Barta bounds for the even (0,0) level of charges 4 and −1 in a plane at R = 0.2

An electron in ℝ² has H = −½Δ − 4/r_A + 1/r_B in atomic units, with A and B fixed 0.2 apart. With ξ = (r_A+r_B)/0.2 and η = (r_B−r_A)/0.2, the even (0,0) state is f(ξ)g(η), where f has no node and g has no node. We enclose its energy E without any integral.

Bounds are rounded outwards (lower ones down, upper ones up). Gaps come from the printed bounds.

For E = −50p², 2r_Ar_B(H−E) acts on fg as the sum of
X = −(ξ²−1)∂² − ξ∂ + p²(ξ²−1) − 0.6ξ and Y = −(1−η²)∂² + η∂ + p²(1−η²) − η.
X's lowest eigenvalue α and Y's lowest β grow with p and cancel at this level, so α + β ≥ 0 at some p proves E ≥ −50p². By Barta's inequality they lie within the ranges of Xf/f and Yg/g for positive trial functions.

From below, take p = 0.7337, t = (ξ−1)/(ξ+1) in [0,1), and f = (ξ+1)^(−0.0911) e^(−0.7337ξ)h(t). Then Xf/f has the term (1.4674×0.4089 − 0.6)ξ ≥ 0.00001986, and the rest is 0.17923 − 0.05385t − [t(1−t)²h″ + (0.5 − 5.117t + 1.6822t²)h′]/h. Put h = exp(∫v dt) with v = 0.0157. That makes the rest
0.17138 + 0.02624t − 0.02592t² − 0.00025t³,
whose turning and end values are 0.17138 at t = 0, 0.17799 at 0.50 and 0.17146 at 1. Adding the ξ term's 0.00001986, α ≥ 0.1714.
Put g = exp(∫v dη) with v = 0.8963 − 0.0947η + 0.0285η². Then Yg/g = 0.53832 − η − 0.53832η² − (1−η²)(0.70865 − 0.11276η + 0.06006η² − 0.00540η³ + 0.00081η⁴) + η(0.8963 − 0.0947η + 0.0285η²)
= −0.17034 + 0.00906η + 0.01558η² − 0.07886η³ + 0.05924η⁴ − 0.00540η⁵ + 0.00081η⁶,
whose turning and end values are −0.01950 at η = −1, −0.17106 at −0.13, −0.16777 at 0.36, −0.17099 at 0.87 and −0.16990 at 1. So β ≥ −0.1711, α + β ≥ 0.0003, and E ≥ −50(0.7337)² ≥ −26.92. Here and below, coefficients are shown rounded, but each step and value uses the exact ones.

From above, take p = 0.72, and f = (ξ+1)^(−0.09) e^(−0.72ξ)h(t). Then Xf/f has the term (1.44×0.41 − 0.6)ξ ≤ −0.0096, and the rest is 0.175 − 0.053t − [t(1−t)²h″ + (0.5 − 5.06t + 1.68t²)h′]/h. Put h = exp(∫v dt) with v = 0.01. That makes the rest
0.170 − 0.003t − 0.017t² − 0.0001t³,
which runs from 0.170 at t = 0 to 0.150 at 1. Adding the ξ term's −0.0096, α ≤ 0.16.
Put g = exp(∫v dη) with v = 0.94 − 0.17η + 0.06η². Then Yg/g = 0.518 − η − 0.518η² − (1−η²)(0.714 − 0.200η + 0.142η² − 0.020η³ + 0.004η⁴) + η(0.94 − 0.17η + 0.06η²)
= −0.195 + 0.140η − 0.117η² − 0.119η³ + 0.138η⁴ − 0.020η⁵ + 0.004η⁶,
whose turning and end values are −0.170 at η = −1, −0.276 at −0.62, −0.161 at 0.49, −0.171 at 0.94 and −0.170 at 1. So β ≤ −0.16, α + β ≤ 0, and E ≤ −50(0.72)² ≤ −25.92.

At p = 0.7337, α's floor 0.1714 becomes 0.1254 without the coefficient 0.0157. At p = 0.7337, β's floor −0.1711 becomes −1.07 without the coefficient 0.8963, −0.30 without the coefficient −0.0947 and −0.1984 without the coefficient 0.0285.

Tuning p and the polynomials in the two exponents, of the listed degrees in t and η, gives these bounds on E. It starts from a fit to the finite-difference results below. The slack is how far the floors lie under α and β at the true p.
degrees | lower | upper | gap/(−E) | slack under α, β | time
0, 0 | −146 | none | – | 0.05, 0.8 | 6 ms
0, 1 | −30.3 | −17.9 | 47% | 0.05, 0.03 | 40 ms
1, 2 | −27.2 | −25.0 | 8.3% | 0.002, 0.01 | 80 ms
1, 3 | −26.90 | −26.30 | 2.3% | 0.002, 0.004 | 80 ms
2, 4 | −26.72 | −26.57 | 0.56% | 0.0001, 0.001 | 90 ms
3, 6 | −26.662 | −26.649 | 0.049% | 1×10⁻⁵, 0.0001 | 0.1 s
4, 8 | −26.65592 | −26.65510 | 0.0031% | 1×10⁻⁶, 9×10⁻⁶ | 0.1 s

Finite differences, uncertified, give E ≈ −26.6555 and α = −β ≈ 0.1691. At degree 3, the best Yg/g touches its floor at −0.14 (weight 0.20) and 0.87 (weight 0.80), the weights being the Lagrange multipliers of the search for the highest floor. As a distribution these have ⟨η⟩ = 0.67 and ⟨η²⟩ = 0.61, against the true 0.66 and 0.62.